Lowest energy at 2 flux quanta per cell in a rectangular lattice with plane group pg

A spinless charge in the infinite plane has H = (−i∇ − A)² + V, with

V = 0.3 C₁ + 0.1 C₂ + 0.05 C₃
C₁ = cos x
C₂ = sin x cos y
C₃ = sin 2y

The coordinates are the phases bᵢ·r of the cell's reciprocal basis, so ∇² = ∂x² + 1.5∂y², with energies in units of ħ²b₁²/2m. Reciprocal vectors G = (h, j) have integer entries, and |G|² = h² + 1.5j². Lengths are in units of 1/b₁. The field B = curl A is uniform, and B times the cell's area is 2π × 2. Bound the bottom E₀ of the spectrum.

Bounds are rounded outwards (lower ones down, upper ones up) unless marked ≈, and the factors exp(−X/2) and √(1 − exp(−X)) below are rounded up. Percentages come from the printed numbers.

The cell's area is 4π²/√1.5, so B ≈ 0.3898484, and without V the Landau levels are (2n + 1)B. Term by term V ≥ −(0.3×1 + 0.1×1 + 0.05×1) = −0.45, and subdividing the cell proves V ≥ v = −0.359. Hence E₀ ≥ B + v ≥ 0.030. By the diamagnetic inequality, E₀ is also at least its value with no field, which plane waves put above −0.045. To mix the two, let K = (−i∇ − A)² ≥ B and write H = 0.8K + (0.2K + V). The bracket is at least the bottom of −0.2∇² + V, which plane waves put above −0.146. So E₀ ≥ 0.8B − 0.146 ≥ 0.165, better than either.

Let P project on the lowest Landau level. It turns a wave exp(iG·r) into exp(−X/2) times a unitary, with X = |G|²/2B. These are the waves of V and V²:

wave | G² | sum of coefficients' sizes ≤ | X | exp(−X/2) ≤
C₁ | 1 | 1 | 1.283 | 0.527
C₂ | 2.5 | 1 | 3.206 | 0.202
C₃ | 6 | 1 | 7.70 | 0.022
C₄ = sin x sin y | 2.5 | 1 | 3.206 | 0.202
C₅ = cos 2x | 4 | 1 | 5.13 | 0.077
C₆ = sin 2x cos y | 5.5 | 1 | 7.05 | 0.030
C₇ = cos 2y | 6 | 1 | 7.70 | 0.022
C₈ = cos x sin 2y | 7 | 1 | 8.98 | 0.012
C₉ = cos 2x cos 2y | 10 | 1 | 12.8 | 0.002
C₁₀ = sin x sin 3y | 14.5 | 1 | 18.6 | 0.001
C₁₁ = cos 4y | 24 | 1 | 30.8 | 0.001

So ‖PVP‖ ≤ 0.3×0.527 + 0.1×0.202 + 0.05×0.022 = 0.1794. Each wave leaks out of the level with amplitude √(1 − exp(−X)), so the squared coupling to higher levels is at most (0.3×0.851 + 0.1×0.98 + 0.05×1)² ≤ 0.1627. It's also at most ‖PV²P‖, and
V² = 0.04875 + 0.005 C₄ + 0.0425 C₅ + 0.03 C₆ + 0.0025 C₇ + 0.03 C₈ − 0.0025 C₉ + 0.005 C₁₀ − 0.00125 C₁₁
makes that at most 0.04875 + 0.005×0.202 + 0.0425×0.077 + 0.03×0.03 + 0.0025×0.022 + 0.03×0.012 + 0.0025×0.002 + 0.005×0.001 + 0.00125×0.001 ≤ 0.0544. The two blocks of H are at least B − 0.1794 ≥ 0.2104 and 3B + v ≥ 0.8105. The 2×2 matrix with that diagonal and squared coupling 0.0544 gives E₀ ≥ 0.130, which is no improvement. From above, the level's Gaussian state damps each wave by exp(−X). Centred at (1, 2/3)π, where C₁ ≈ −1.00, C₂ ≈ 0 and C₃ ≈ −0.87, it gives E₀ ≤ 0.307.

The unitaries for (1, 0) and (0, 1) commute up to exp(±2πi × 1/2), so they reduce to 2×2 clock and shift matrices, times phases exp(iθ₁) and exp(iθ₂). Now let P keep N levels. At each θ, Ritz's method gives an upper bound. Any E < (2N + 1)B + v is a lower one if no eigenvalue falls below it on subtracting [PV²P − (PVP)²]/[(2N + 1)B + v − E] (Schur). The best state's energy is stationary in θ, so a grid of half-spacing δ misses it by at most ½Σ|V(G)|(|h| + |j|)²δ² ≈ 0.450δ², an allowance that the lower bounds include.

N | (2N + 1)B + v | E₀ ≥ | E₀ ≤ | width/(B − E₀) | allowance for θ | time
1 | 0.81 | 0.187 | 0.230 | 25% | 0.00038 | 0.2 s
2 | 1.59 | 0.210 | 0.230 | 12% | 0.00038 | 0.2 s
4 | 3.15 | 0.2166 | 0.2193 | 1.6% | 4.2×10⁻⁵ | 0.3 s
8 | 6.27 | 0.21712 | 0.21735 | 0.13% | 4.2×10⁻⁵ | 0.5 s
32 | 24.98 | 0.217145 | 0.217188 | 0.025% | 4.2×10⁻⁵ | 1.9 s

So 0.217145 ≤ E₀ ≤ 0.217188, and the lattice lowers the energy by between 0.172660 and 0.172704. The lowest level's upper bound alone finds 93% of the proved 0.172660. At other fields:

flux quanta | B | E₀ | B − E₀
0 | 0 | [−0.045, −0.044] | [0.044, 0.045]
1 | 0.1949 | [0.078, 0.079] | [0.115, 0.117]
2 | 0.3898484 | [0.217145, 0.217188] | [0.172660, 0.172704]
4 | 0.7797 | [0.555, 0.556] | [0.223, 0.225]